Foreseeing from small pieces where a 2-RDM bound needs help: 8 electrons in 7 orbitals of [H···CH₃···H]⁻ with C 1.17 Å from H5 and 2.27 Å from H6

The reacting complex [H···CH₃···H]⁻, with C 1.17 Å from H5 and 2.27 Å from H6, in a straight line. Bond lengths in Å: C–H2, C–H4 1.08. We keep 8 electrons in 7 localized RHF/cc-pVDZ orbitals, and freeze the other 4. Filled in the mean field: 1 = σ(C–H2), 2 = σ(C–H4), 3 = σ(C–H5), 4 = s(H6). Empty: 5 = σ*(C–H5), 6 = σ*(C–H2), 7 = σ*(C–H4).

H = Σ h_pq E_pq + ½ Σ (pq|rs)(E_pq E_rs − δ_qr E_ps), where E_pq = a_p†a_q + b_p†b_q, and a and b annihilate up and down electrons. Our bounds are for this finite model, defined by these rounded integrals, with h_pq = h_qp, (pq|rs) = (qp|rs) = (rs|pq) and all others zero. Repulsion integrals under 15 were replaced by their mean field. All energies are in millihartree.
h11 = −3173, h22 = −3173, h33 = −2931, h44 = −1764, h55 = −2346, h66 = −2298, h77 = −2298, h12 = −141, h13 = −142, h14 = −8, h15 = −58, h16 = −334, h17 = −56, h23 = −142, h24 = −8, h25 = −58, h26 = −56, h27 = −334, h34 = 25, h35 = −401, h36 = −52, h37 = −52, h45 = 104, h56 = 49, h57 = 49, h67 = 17
(11|11) = 697, (11|22) = 402, (11|33) = 393, (11|44) = 233, (11|55) = 428, (11|66) = 633, (11|77) = 412, (22|22) = 697, (22|33) = 393, (22|44) = 233, (22|55) = 428, (22|66) = 412, (22|77) = 633, (33|33) = 643, (33|44) = 176, (33|55) = 587, (33|66) = 394, (33|77) = 394, (44|44) = 493, (44|55) = 207, (44|66) = 227, (44|77) = 227, (55|55) = 594, (55|66) = 431, (55|77) = 431, (66|66) = 628, (66|77) = 420, (77|77) = 628
(12|12) = 16, (13|13) = 16, (15|15) = 23, (16|16) = 152, (17|17) = 20, (23|23) = 16, (25|25) = 23, (26|26) = 20, (27|27) = 152, (35|35) = 147, (36|36) = 16, (37|37) = 16, (56|56) = 22, (57|57) = 22, (67|67) = 21
(11|12) = 20, (11|13) = 15, (11|14) = −16, (11|26) = 28, (11|27) = 94, (11|35) = 97, (11|36) = 26, (11|45) = −21, (11|57) = −24, (22|12) = 20, (22|16) = 94, (22|17) = 28, (22|23) = 15, (22|24) = −16, (22|35) = 97, (22|37) = 26, (22|45) = −21, (22|56) = −24, (33|13) = 24, (33|15) = 29, (33|16) = 81, (33|23) = 24, (33|25) = 29, (33|27) = 81, (33|35) = −16, (33|45) = −43, (33|67) = −21, (44|35) = 31, (44|45) = 49, (55|13) = 16, (55|15) = 17, (55|16) = 100, (55|23) = 16, (55|25) = 17, (55|27) = 100, (55|35) = 18, (55|45) = −38, (55|67) = −18, (66|26) = 20, (66|27) = 98, (66|35) = 102, (66|36) = 20, (66|45) = −20, (66|57) = −19, (77|16) = 98, (77|17) = 20, (77|35) = 102, (77|37) = 20, (77|45) = −20, (77|56) = −19
(12|17) = 15, (12|26) = 15, (13|15) = 17, (15|56) = 20, (16|27) = 38, (16|35) = 41, (17|67) = 17, (23|25) = 17, (25|57) = 20, (26|67) = 17, (27|35) = 41, (34|35) = −16, (36|56) = 16, (37|57) = 16

We want to raise a lower bound on the energy E of the lowest singlet. In a large molecule, trying every condition would be too slow. Can small pieces of it, as in the method of increments, tell us which to add? The variational 2-RDM (two-electron reduced density matrix) lower bound, or bootstrap, is a semidefinite program. Its unknowns are the one- and two-body moments (expectation values), and it minimizes ⟨H⟩ under conditions that the true state meets. The moments that it finds, the minimizer, need not be those of any state. They can be taken real, and averaged over spin rotations. We start with the sum rules ⟨N⟩ = 8, ⟨E_pq N⟩ = 8⟨E_pq⟩ and ⟨S²⟩ = 0, and with ⟨O†O⟩ ≥ 0 for every O that removes two electrons (the P condition), adds two (Q) or moves one (G). At each step we try several further conditions, and keep the cheapest that gains at least nine tenths as much as the best.

For orbital 1, say, n1 = E11, m1 = 2 − n1, and S1 is its spin. A configuration lists the number of electrons in each orbital. The upper bound comes from a truncated configuration-interaction (CI) trial state, here multireference CISD (up to two electrons moved from 2222000 or 2202200), at −12377.015. Its main configurations, with their weights rounded down, are 2222000 97.2%, 2202200 0.87%, 0222020 0.72%, 2022002 0.72%, 1212110 0.11%, 2112101 0.11%. We build several such states with the help of full CI, which is affordable here, and pick one with a small error. Full CI also guides the search, by showing how much is left to gain. Numbers are computed in floating point unless they are called proved. Proved bounds are rounded outwards. Unproved energies and gains can be off by 1 in their last digit, as we round them so that they add up. Working uses the printed numbers, an expectation value given without working uses the unrounded moments, and a 0 may be a small number rounded.

We group each empty orbital with the filled one with which it has the largest exchange integral (pq|pq), which gives {1,6}, {2,7}, {3,5} and {4}. A piece is a few of these groups, with the other orbitals frozen at their mean-field occupations. P, Q and G are exact for two electrons or two holes, so the error starts with pairs of groups. We compare them with the lowest singlet of each such piece that has two to four empty orbitals.
piece | filled orbitals | largest integral that excites both | gap
{1,2,6,7} | σ(C–H2) and σ(C–H4) | (16|27) = 38 | 0.581
{1,3,5,6} | σ(C–H2) and σ(C–H5) | (16|35) = 41 | 0.628
{2,3,5,7} | σ(C–H4) and σ(C–H5) | (27|35) = 41 | 0.628
If these errors simply added, the whole bound's would be 1.837.

Step 1. P, Q and G give −12379.496, which leaves a gap of 2.481. We show a few of the moments, rounded, in units of 10⁻⁴. We mostly pick ones that differ a lot from the trial state's, or that a test below depends on.
moment | meaning | trial state | minimizer
m1m2 | holes in σ(C–H2) times holes in σ(C–H4) | 10 | 66
m1n7 | holes in σ(C–H2) times electrons in σ*(C–H4) | 12 | 67
n5n6 | electrons in σ*(C–H5) times electrons in σ*(C–H2) | 15 | 66
n6n7 | electrons in σ*(C–H2) times electrons in σ*(C–H4) | 9 | 65
E61² | a pair from σ(C–H2) to σ*(C–H2) | −1699 | −1756
E65² | a pair from σ*(C–H5) to σ*(C–H2) | 31 | 85
E72² | a pair from σ(C–H4) to σ*(C–H4) | −1699 | −1756
Against the trial state, the minimizer changes the terms of H that move no electrons by +3.61. Among the others, it saves most on moving a pair from σ(C–H2) to σ*(C–H2) (−0.87), then a pair from σ(C–H4) to σ*(C–H4) (−0.87), then a pair from σ(C–H2) to σ*(C–H5) (−0.58).
With K = n5 + n6 + n7 electrons excited, ⟨K(K − 1)⟩/⟨K⟩ would be 1 for double excitations alone. It is 1.03 in the trial state and 1.58 in the minimizer, whose excitations come in larger bunches.

To find the numbered tests, we scan thousands of simple inequalities at the minimizer, and pick a few that it breaks, favouring short ones with a large estimated gain.

Erdahl's T2 condition is ⟨O†O + OO†⟩ ≥ 0 for any sum O of products of a creator followed by two annihilators. The three-body terms cancel.
(1) This tests the amplitude for moving a pair from σ*(C–H5) to σ*(C–H2) with the T2 operators u = E65a3, v = E15a3 and w = E56a3, writing (u,v) for ⟨u†v + vu†⟩.
(u,u) = ⟨n5 − ½ m3n5 + ½ m3n6 − ½ n5n6 − 2 S5·S6⟩ = 221 − ½(415) + ½(68) − ½(66) − 2(4) = 6.5
(v,v) = ⟨m3 − ½ m1m3 + ½ m1n5 − ½ m3n5 − 2 S1·S5⟩ = 220 − ½(66) + ½(71) − ½(415) − 2(−4) = 23
(w,w) = ⟨n6 + ½ m3n5 − ½ m3n6 − ½ n5n6 − 2 S5·S6⟩ = 189 + ½(415) − ½(68) − ½(66) − 2(4) = 321.5
(u,v) = ⟨½ E61m3 + E51E65⟩ = ½(−8) + (−15) = −19
(u,w) = ⟨E65²⟩ = 85
(v,w) = ⟨E51E56⟩ = 0
For O = 4u + 2v − w, (O,O) = 16(6.5) + 4(23) + 321.5 + 16(−19) − 8(85) − 4(0) = −466.5, which is impossible. The trial state gives 467.

T1 is like T2, but for products of three annihilators. Braces limit O to some orbitals. Doublet or quartet limits O to that spin. We can ask that a few orbitals have a positive reduced density matrix, with only the electron numbers and spins that the other orbitals can complete. Its higher moments are new unknowns, shared with any other condition on those orbitals.
A condition's cost is its number of Lagrange multipliers: one for an equation or inequality, and r(r + 1)/2 for each spin block with r rows, which makes 3724 for P, Q and G. Its gain is the rise in the bound when we add it and solve again. Its gain in its piece is defined in the same way, for the piece made of its own orbitals, with the conditions kept so far that lie there.
condition | cost | gain in its piece | gain
T1 on {1,2,6,7} | 220 | 0.559 | 0.457
quartet T2 on {1,3,5,6} | 300 | 0.594 | 0.455
quartet T2 on {2,3,5,7} | 300 | 0.594 | 0.455
density matrix of {1,2,6,7} | 902 | 0.581 | 0.651
density matrix of {1,3,5,6} | 902 | 0.628 | 0.599
density matrix of {2,3,5,7} | 902 | 0.628 | 0.599
We keep the density matrix of {1,2,6,7}, and the gap falls to 1.830.

Step 2.
moment | meaning | trial state | minimizer
m1m3 | holes in σ(C–H2) times holes in σ(C–H5) | 16 | 68
m3n5 | holes in σ(C–H5) times electrons in σ*(C–H5) | 385 | 411
n5n6 | electrons in σ*(C–H5) times electrons in σ*(C–H2) | 15 | 67
n5n7 | electrons in σ*(C–H5) times electrons in σ*(C–H4) | 15 | 67
E61² | a pair from σ(C–H2) to σ*(C–H2) | −1699 | −1755
⟨K(K − 1)⟩/⟨K⟩ is 1.41, against 1.03 in the trial state.

The negative eigenvalues of the whole T1 matrix, over spin orbitals, add up to −415 in those units, with most weight on products of the orbitals 156 (8%), 257 (8%), 136 (8%) and 237 (8%). Those of T2 add up to −1938, led by 5†16 (4%), 5†27 (4%), 3†16 (4%) and 3†27 (4%).

(2) This tests the amplitude for moving a pair from σ(C–H2) to σ(C–H5) with the T2 operators u = E13a5, v = E15a3 and w = E31a5.
(u,u) = ⟨m3 − ½ m1m3 + ½ m1n5 − ½ m3n5 − 2 S1·S3⟩ = 219 − ½(68) + ½(70) − ½(411) − 2(0) = 14.5
(v,v) = ⟨m3 − ½ m1m3 + ½ m1n5 − ½ m3n5 − 2 S1·S5⟩ = 219 − ½(68) + ½(70) − ½(411) − 2(0) = 14.5
(w,w) = ⟨m1 − ½ m1m3 − ½ m1n5 + ½ m3n5 − 2 S1·S3⟩ = 187 − ½(68) − ½(70) + ½(411) − 2(0) = 323.5
(u,v) = ⟨−½ m3 + ¼ m1m3 − ¼ m1n5 + ¼ m3n5 + S1·S3 + S1·S5 − S3·S5⟩ = −½(219) + ¼(68) − ¼(70) + ¼(411) + 0 + 0 − (−14) = 6.75
(u,w) = ⟨E31²⟩ = 72
(v,w) = ⟨−½ E31²⟩ = −½(72) = −36
For O = 4u − 3v − w, (O,O) = 16(14.5) + 9(14.5) + 323.5 − 24(6.75) − 8(72) + 6(−36) = −268, which is impossible. The trial state gives 276.

T2′ extends T2 by letting each of its two squares add its own single annihilators, on any of the same orbitals, to O.
condition | cost | gain in its piece | gain
T1 on {1,3,5,6} | 220 | 0.594 | 0.290
T1 on {2,3,5,7} | 220 | 0.594 | 0.290
quartet T2 on {1,2,6,7} | 300 | 0.000 | 0.000
quartet T2 on {2,3,5,7} | 300 | 0.594 | 0.319
T1 on {1,3,4,5,6} | 875 | 0.592 | 0.317
density matrix of {2,3,5,7} | 902 | 0.628 | 0.427
quartet T2 on {1,3,4,5,6} | 1275 | 0.594 | 0.340
T2′ on {1,3,5,6} | 2928 | 0.628 | 0.354
We keep the density matrix of {2,3,5,7}, and the gap falls to 1.403.

Step 3.
moment | meaning | trial state | minimizer
m1m3 | holes in σ(C–H2) times holes in σ(C–H5) | 16 | 70
n5n6 | electrons in σ*(C–H5) times electrons in σ*(C–H2) | 15 | 69
E31² | a pair from σ(C–H2) to σ(C–H5) | 29 | 79
E61² | a pair from σ(C–H2) to σ*(C–H2) | −1699 | −1749
E72² | a pair from σ(C–H4) to σ*(C–H4) | −1699 | −1749
⟨K(K − 1)⟩/⟨K⟩ is 1.25, against 1.03 in the trial state.

(3) This tests the amplitude for moving a pair from σ(C–H2) to σ(C–H5) with the T2 operators u = E31a6, v = E36a1 and w = E13a6.
(u,u) = ⟨m1 − ½ m1m3 − ½ m1n6 + ½ m3n6 − 2 S1·S3⟩ = 15
(v,v) = ⟨m1 − ½ m1m3 − ½ m1n6 + ½ m3n6 − 2 S3·S6⟩ = 15
(w,w) = ⟨m3 − ½ m1m3 + ½ m1n6 − ½ m3n6 − 2 S1·S3⟩ = 322
(u,v) = ⟨−½ m1 + ¼ m1m3 + ¼ m1n6 − ¼ m3n6 + S1·S3 − S1·S6 + S3·S6⟩ = 5
(u,w) = ⟨E31²⟩ = 79
(v,w) = ⟨−½ E31²⟩ = −39
For O = 3u − 2v − w, (O,O) = 9(15) + 4(15) + 322 − 12(5) − 6(79) + 4(−39) = −173, which is impossible. The trial state gives 256.

From here on, if no candidate gains much, we also try T2′ on one or two pieces of three groups, which we pick by an estimate on the whole molecule.
condition | cost | gain in its piece | gain
T1 on {1,2,6,7} | 220 | 0.000 | 0.000
T1 on {1,3,5,6} | 220 | 0.594 | 0.354
quartet T2 on {2,3,5,7} | 300 | 0.000 | 0.000
quartet T2 on {1,2,4,6,7} | 1275 | 0.000 | 0.000
T1 on {1,2,3,5,6,7} | 2695 | 0.672 | 0.708
T2′ on {1,3,5,6} | 2928 | 0.628 | 0.473
The last addition has raised the gain of T1 on {1,3,5,6} from 0.290 to 0.354. We keep T1 on {1,2,3,5,6,7}, and the gap falls to 0.695.

At two of the three steps, a condition with the largest gain in its piece also gained most in the whole. But at one of those steps it shared that largest gain with one that did worse in the whole. These three additions cost 4499. Leaving out each addition in turn would lose 0.017, 0.011 and 0.708. For comparison, P, Q and G would leave 0.697 with all of T1 at a cost of 6958, or 0.427 with all of T2′ at a cost of 74781.

For the conditions that we kept, the Lagrange multipliers write H as a constant plus terms with nonnegative expectation values (a sum-of-squares certificate, too long to print). Rounding them and the trial state, checking in exact arithmetic and rounding the result outwards proves −12377.711 ≤ E ≤ −12377.015.
Evaluating the certificate in the trial state shows where the remaining gap is, rounded so as to add up: 0.037 in P, 0.075 in Q, 0.496 in G, 0.013 in the density matrix of {1,2,6,7}, 0.019 in the density matrix of {2,3,5,7} and 0.055 in T1 on {1,2,3,5,6,7}. Full CI gives −12377.414, so 0.399 of the gap is the trial state's own error.